Effective mass along ∇x from the ground state's density, in a hexagonal lattice with plane group p6

In the infinite continuum, H = −∇² + (∇²√ρ)/√ρ has ground state √ρ, where

ρ = 1 + 0.04 C₁ − 0.1 C₂ − 0.15 C₃
C₁ = cos x + cos y + cos(x − y)
C₂ = cos 2x + cos 2y + cos(2x − 2y)
C₃ = cos(3x − y) + cos(2x − 3y) + cos(x + 2y)

The coordinates are the phases of the reciprocal basis vectors, in which ∇² = ∂x² + ∂x∂y + ∂y². For small k along ∇x the lowest band is φ|k|². Bound φ = m/m*, which is also a mean-field condensate's superfluid fraction at this density.

Bounds are rounded outwards (lower ones down, upper ones up). Percentages come from the printed numbers.

For periodic u, the state √ρ exp(iκ(x + u)) has energy κ²J, where J = ⟨ρ|∇(x + u)|²⟩ is a mean over the cell. The best u is exact to order κ², so φ = min J. Subdividing the cell proves 0.36 ≤ ρ ≤ 1.38, so φ ≥ 0.36. By Cauchy–Schwarz, any conserved current also gives a lower bound. A uniform one gives φ ≥ 1/⟨1/ρ⟩ ≥ 0.94. At fixed x, ρ averages to 1 + 0.04 cos x − 0.1 cos 2x, so the best u(x) gives the harmonic mean of that, φ ≤ 0.995.

Any u has a residual r = ∇·ρ∇(x + u), and correcting it would lower J by exactly ⟨r (−∇·ρ∇)⁻¹ r⟩. Replacing ρ there by its extremes puts the minimum between J − R/0.36 and J − R/1.38, where R = ⟨r (−∇²)⁻¹ r⟩. These 37 waves are needed, with −∇²f = tf:

wave | t | mean square
f₁ = sin x | 1 | 1/2
f₂ = sin(x − y) | 1 | 1/2
f₃ = sin y | 1 | 1/2
f₄ = sin 2x | 4 | 1/2
f₅ = sin(2x − 2y) | 4 | 1/2
f₆ = sin 2y | 4 | 1/2
f₇ = sin(3x − y) | 7 | 1/2
f₈ = sin(2x − 3y) | 7 | 1/2
f₉ = sin(x + 2y) | 7 | 1/2
f₁₀ = sin(2x − y) | 3 | 1/2
f₁₁ = sin(x + y) | 3 | 1/2
f₁₂ = sin(x − 2y) | 3 | 1/2
f₁₃ = sin(3x − 2y) | 7 | 1/2
f₁₄ = sin(2x + y) | 7 | 1/2
f₁₅ = sin 3x | 9 | 1/2
f₁₆ = sin(3x − 3y) | 9 | 1/2
f₁₇ = sin 3y | 9 | 1/2
f₁₈ = sin(4x − 2y) | 12 | 1/2
f₁₉ = sin(2x + 2y) | 12 | 1/2
f₂₀ = sin(2x − 4y) | 12 | 1/2
f₂₁ = sin(4x − y) | 13 | 1/2
f₂₂ = sin(4x − 3y) | 13 | 1/2
f₂₃ = sin(3x + y) | 13 | 1/2
f₂₄ = sin(x + 3y) | 13 | 1/2
f₂₅ = sin(x − 4y) | 13 | 1/2
f₂₆ = sin 4x | 16 | 1/2
f₂₇ = sin(4x − 4y) | 16 | 1/2
f₂₈ = sin(5x − 3y) | 19 | 1/2
f₂₉ = sin(3x + 2y) | 19 | 1/2
f₃₀ = sin(5x − y) | 21 | 1/2
f₃₁ = sin(5x − 4y) | 21 | 1/2
f₃₂ = sin(4x + y) | 21 | 1/2
f₃₃ = sin(4x − 5y) | 21 | 1/2
f₃₄ = sin(x + 4y) | 21 | 1/2
f₃₅ = sin(x − 5y) | 21 | 1/2
f₃₆ = sin(6x − 2y) | 28 | 1/2
f₃₇ = sin(2x + 4y) | 28 | 1/2

∇x·∇C₁ = −f₁ − 0.5 f₂ − 0.5 f₃, ∇x·∇C₂ = −2 f₄ − f₅ − f₆ and ∇x·∇C₃ = −2.5 f₇ − 0.5 f₈ − 2 f₉. So u = 0 has r = −0.04 f₁ − 0.02 f₂ − 0.02 f₃ + 0.2 f₄ + 0.1 f₅ + 0.1 f₆ + 0.375 f₇ + 0.075 f₈ + 0.3 f₉ and R = 0.04²×(1/2)/1 + 0.02²×(1/2)/1 + 0.02²×(1/2)/1 + 0.2²×(1/2)/4 + 0.1²×(1/2)/4 + 0.1²×(1/2)/4 + 0.375²×(1/2)/7 + 0.075²×(1/2)/7 + 0.3²×(1/2)/7 ≈ 0.02558, giving 0.928 ≤ φ ≤ 0.982, which gains nothing from below. Next vary u in f₄, f₅, f₇ and f₉.

−∇·(C₁∇f₄) = f₁ + (5/2) f₇ + (3/2) f₁₀ + (3/2) f₁₁ + (5/2) f₁₄ + 3 f₁₅
−∇·(C₂∇f₄) = f₅ + f₆ + 3 f₁₈ + 3 f₁₉ + 4 f₂₆
−∇·(C₃∇f₄) = (1/2) f₂ + (3/2) f₁₇ + (5/2) f₂₂ + 4 f₂₉ + (9/2) f₃₀
−∇·(C₁∇f₅) = f₂ + (5/2) f₈ + (3/2) f₁₀ + (3/2) f₁₂ + (5/2) f₁₃ + 3 f₁₆
−∇·(C₂∇f₅) = f₄ − f₆ + 3 f₁₈ + 3 f₂₀ + 4 f₂₇
−∇·(C₃∇f₅) = −(1/2) f₃ + (3/2) f₁₅ + (5/2) f₂₅ + 4 f₂₈ + (9/2) f₃₃
−∇·(C₁∇f₇) = (5/2) f₄ + (9/4) f₁₀ + (13/4) f₁₃ + (15/4) f₁₅ + (9/2) f₁₈ + (19/4) f₂₁
−∇·(C₂∇f₇) = f₂ + (3/2) f₁₁ + 3 f₁₆ + 4 f₂₃ + (11/2) f₂₈ + 6 f₃₀
−∇·(C₃∇f₇) = (7/4) f₈ + (7/4) f₉ + (21/4) f₃₁ + (21/4) f₃₂ + 7 f₃₆
−∇·(C₁∇f₉) = (5/2) f₆ + (9/4) f₁₁ + (13/4) f₁₄ + (15/4) f₁₇ + (9/2) f₁₉ + (19/4) f₂₄
−∇·(C₂∇f₉) = f₁ − (3/2) f₁₂ + 3 f₁₅ − 4 f₂₅ + (11/2) f₂₉ + 6 f₃₄
−∇·(C₃∇f₉) = (7/4) f₇ − (7/4) f₈ + (21/4) f₃₂ − (21/4) f₃₅ + 7 f₃₇

With coefficients c₄, c₅, c₇ and c₉, J = 1 − 0.2 c₄ − 0.1 c₅ − 0.375 c₇ − 0.3 c₉ + 2 c₄² − 0.1 c₄c₅ + 0.1 c₄c₇ + 2 c₅² + 3.5 c₇² − 0.2625 c₇c₉ + 3.5 c₉². Near its minimum, u = 0.049 f₄ + 0.026 f₅ + 0.055 f₇ + 0.045 f₉ has J ≈ 0.97680 and
r = −0.03746 f₁ − 0.011865 f₂ − 0.02195 f₃ + 0.0011 f₄ + 0.0009 f₅ + 0.0978 f₆ − 0.0030875 f₇ + 0.075025 f₈ − 0.0005625 f₉ − 0.00945 f₁₀ + 0.00126 f₁₁ − 0.00831 f₁₂ − 0.00975 f₁₃ − 0.01075 f₁₄ + 0.00522 f₁₅ + 0.01338 f₁₆ + 0.004275 f₁₇ + 0.0126 f₁₈ + 0.0066 f₁₉ + 0.0078 f₂₀ − 0.01045 f₂₁ + 0.018375 f₂₂ + 0.022 f₂₃ − 0.00855 f₂₄ − 0.00825 f₂₅ + 0.0196 f₂₆ + 0.0104 f₂₇ + 0.04585 f₂₈ + 0.05415 f₂₉ + 0.066075 f₃₀ + 0.0433125 f₃₁ + 0.07875 f₃₂ + 0.01755 f₃₃ + 0.027 f₃₄ − 0.0354375 f₃₅ + 0.05775 f₃₆ + 0.04725 f₃₇.
Then R ≈ 0.00332 (its largest parts being 36% from f₆, 21% from f₁ and 12% from f₈), so 0.9675 ≤ φ ≤ 0.9744. The best u has the symmetry of ∇x·∇ρ, and all such waves up to a cutoff give:

symmetrized waves in u | J ≤ | φ ≥ | φ ≤ | width/(1 − φ) | time
15 with t ≤ 7 | 0.9741 | 0.9720 | 0.9736 | 6.0% | 5 ms
36 with t ≤ 19 | 0.9739 | 0.9724 | 0.9735 | 4.1% | 1 ms
81 with t ≤ 43 | 0.973269 | 0.973222 | 0.973257 | 0.13% | 2 ms
180 with t ≤ 97 | 0.97324823 | 0.97324779 | 0.97324812 | 0.0012% | 7 ms

So 1.02748721 ≤ m*/m ≤ 1.02748757. Second order in ρ − 1 gives 1 − 0.02558, which is provably too high, by about 4.4% of 1 − φ.

Changing the modulation gives:

ρ | second order | certified φ
1 + 0.02 C₁ − 0.05 C₂ − 0.075 C₃ | 0.9936 | [0.9935, 0.9936]
1 − 0.1 C₂ − 0.15 C₃ | 0.9756 | [0.9735, 0.9736]
1 + 0.04 C₁ − 0.15 C₃ | 0.9819 | [0.9807, 0.9808]
1 + 0.04 C₁ − 0.1 C₂ | 0.9913 | [0.9908, 0.9909]